The monomer–dimer gas on a three-dimensional net with coordination 2 and 5

The infinite net has sites A, B and C in each cell (r₁,r₂,r₃). The bonds are A–C, A–C(0,−1,0), B–B(0,0,1), B–C, B–C(−1,0,0), B–C(0,−1,0) and their translates, where a bare letter means cell 0. Dimers cover bonds, no two sharing a site, with activity z = 1/2. Bound the pressure p = lim (ln Z)/N per site.

Bounds are rounded outwards (lower ones down, upper ones up). Gaps and percentages come from the printed numbers.

By Heilmann–Lieb the matching polynomial's roots are real, with squares x ≤ 4(5 − 1) = 16. So p is the mean of g(x) = ½ ln(1 + (1/2)x), whose derivatives alternate in sign. By Godsil, ⟨xᵏ⟩ counts closed walks of length 2k on the tree of self-avoiding paths.

From A, the paths of 1, 2, … steps number 2, 8, 26, 102, 332, and the closed walks of 2, 4, … steps 2, 2² + 2×4 = 12, 2³ + 2×2×8 + 2×4² + 26 = 98, then 944 and 10026.
From B, the paths of 1, 2, … steps number 5, 20, 62, 210, 702, and the closed walks of 2, 4, … steps 5, 5² + 5×4 = 45, 5³ + 2×5×20 + 5×4² + 62 = 467, then 5201 and 60553.
From C, the paths of 1, 2, … steps number 5, 14, 56, 178, 602, and the closed walks of 2, 4, … steps 5, 5² + 2×1 + 3×4 = 39, 5³ + 2×5×14 + 2×1² + 3×4² + 56 = 371, then 3927 and 44313.
With one ring of 4 bonds per cell, the mean first departs from that on the tree of all non-reversing paths at k = 4: 3360 − 8×1/3 = 10072/3.

For k = 0, 1, …, the moments mₖ = ⟨xᵏ⟩ begin 1, 4, 32, 312, 10072/3, 114892/3, 453940, 16585672/3. The means of (16 − x)xᵏ begin 12, 32, 200, 4904/3, 15420, 476452/3.

A Gauss, Radau or Lobatto rule replaces the spectrum by a few weighted nodes with the same moments up to order K, fixing none, one or both ends of x's range as nodes. The others are the roots of a polynomial that is orthogonal under the weight which vanishes at those ends. The rule integrates a Hermite interpolant of g, whose remainder has one sign, so rules with a node at 0 give lower bounds and the others upper bounds.
K = 1: Lobatto gives (3/4) g(0) + (1/4) g(16), so p ≥ 0.274.
   Gauss gives g(4), so p ≤ 0.550.
K = 2: Radau gives (1/2) g(0) + (1/2) g(8), so p ≥ 0.402.
   Radau gives (9/10) g(8/3) + (1/10) g(16) ≈ 0.3813 + 0.1099, so p ≤ 0.492.
K = 3: Lobatto gives (43/100) g(0) + (512/975) g(25/4) + (7/156) g(16) ≈ 0 + 0.372 + 0.049, so p ≥ 0.421.
   Gauss, from the roots of 2x² − 23x + 28, gives 0.7004 g((23 − √305)/4) + 0.29959 g((23 + √305)/4) ≈ 0.18417 + 0.26984, so p ≤ 0.455.
K = 4: Radau, from the roots of 21x² − 323x + 946, gives (163/473) g(0) + 0.4662 g(3.936) + 0.1892 g(11.44) ≈ 0 + 0.2536 + 0.1802, so p ≥ 0.433.
   Radau, from the roots of 129x² − 1239x + 1154, gives 0.6293 g(1.045) + 0.3480 g(8.560) + (163/7177) g(16) ≈ 0.132 + 0.290 + 0.025, so p ≤ 0.447.
K = 5: Lobatto, from the roots of 3462x² − 46830x + 115837, gives 0.3150 g(0) + 0.441825 g(3.25851) + 0.2320325 g(10.26835) + 0.0111073 g(16) ≈ 0 + 0.213556 + 0.210439 + 0.012203, so p ≥ 0.4361.
   Gauss, from the roots of 978x³ − 18252x² + 80965x − 44932, gives 0.5186 g(0.6457) + 0.34681 g(5.8463) + 0.13455 g(12.171) ≈ 0.07255 + 0.23703 + 0.13173, so p ≤ 0.4414.
K = 6: Radau, from the roots of 67398x³ − 1524324x² + 9678711x − 15101804, gives 0.27395 g(0) + 0.38125 g(2.3227) + 0.24778 g(7.5986) + 0.097018 g(12.695) ≈ 0 + 0.1469 + 0.1943 + 0.0967, so p ≥ 0.4379.
   Radau, from the roots of 875826x³ − 14708076x² + 56782677x − 25592836, gives 0.4767 g(0.5181) + 0.3467 g(5.004) + 0.17072 g(11.271) + 0.005868 g(16) ≈ 0.05491 + 0.21727 + 0.16154 + 0.00645, so p ≤ 0.4402.

Gaps are relative to the last row's midpoint, p ≈ 0.439, and some odd K are skipped.
K | p ≥ | p ≤ | gap/p
6 | 0.4379 | 0.4402 | 0.52%
7 | 0.43836 | 0.43927 | 0.21%
8 | 0.43868 | 0.43908 | 0.091%
10 | 0.438813 | 0.438889 | 0.017%
12 | 0.438839 | 0.438854 | 0.0034%
14 | 0.4388439 | 0.4388470 | 0.00071%
These rules and 14 exact moments took 4 s. The Mayer series begins 1 − 2 + 13/2 − 1259/48 ≈ −20.73, with growing terms. Over a range of z, K = 8 gives:
z | p ≥ | p ≤
1/8 | 0.177431 | 0.177432
1/4 | 0.288578 | 0.288607
1/2 | 0.43868 | 0.43908
1 | 0.6253 | 0.6282
2 | 0.841 | 0.854
5 | 1.158 | 1.203

The covered share of the sites is ρ = ⟨zx/(1 + zx)⟩. Its derivatives in x alternate too, and the rules without the top node are Padé approximants. These are the first few.
ρ ≤ 4z/(1 + 4z) ≤ 0.6667
ρ ≥ 4z/(1 + 8z) = 0.4000
ρ ≤ (8z + 28z²)/(2 + 23z + 28z²) ≤ 0.5366
ρ ≥ (84z + 620z²)/(21 + 323z + 946z²) ≥ 0.4701
ρ ≤ (3912z + 41712z² + 44932z³)/(978 + 18252z + 80965z² + 44932z³) ≤ 0.5006
K = 14 gives 0.489275 ≤ ρ ≤ 0.489308. The Bethe approximation, which ignores rings, gives p ≈ 0.43870, and that lies 0.033% of p below the lower bound.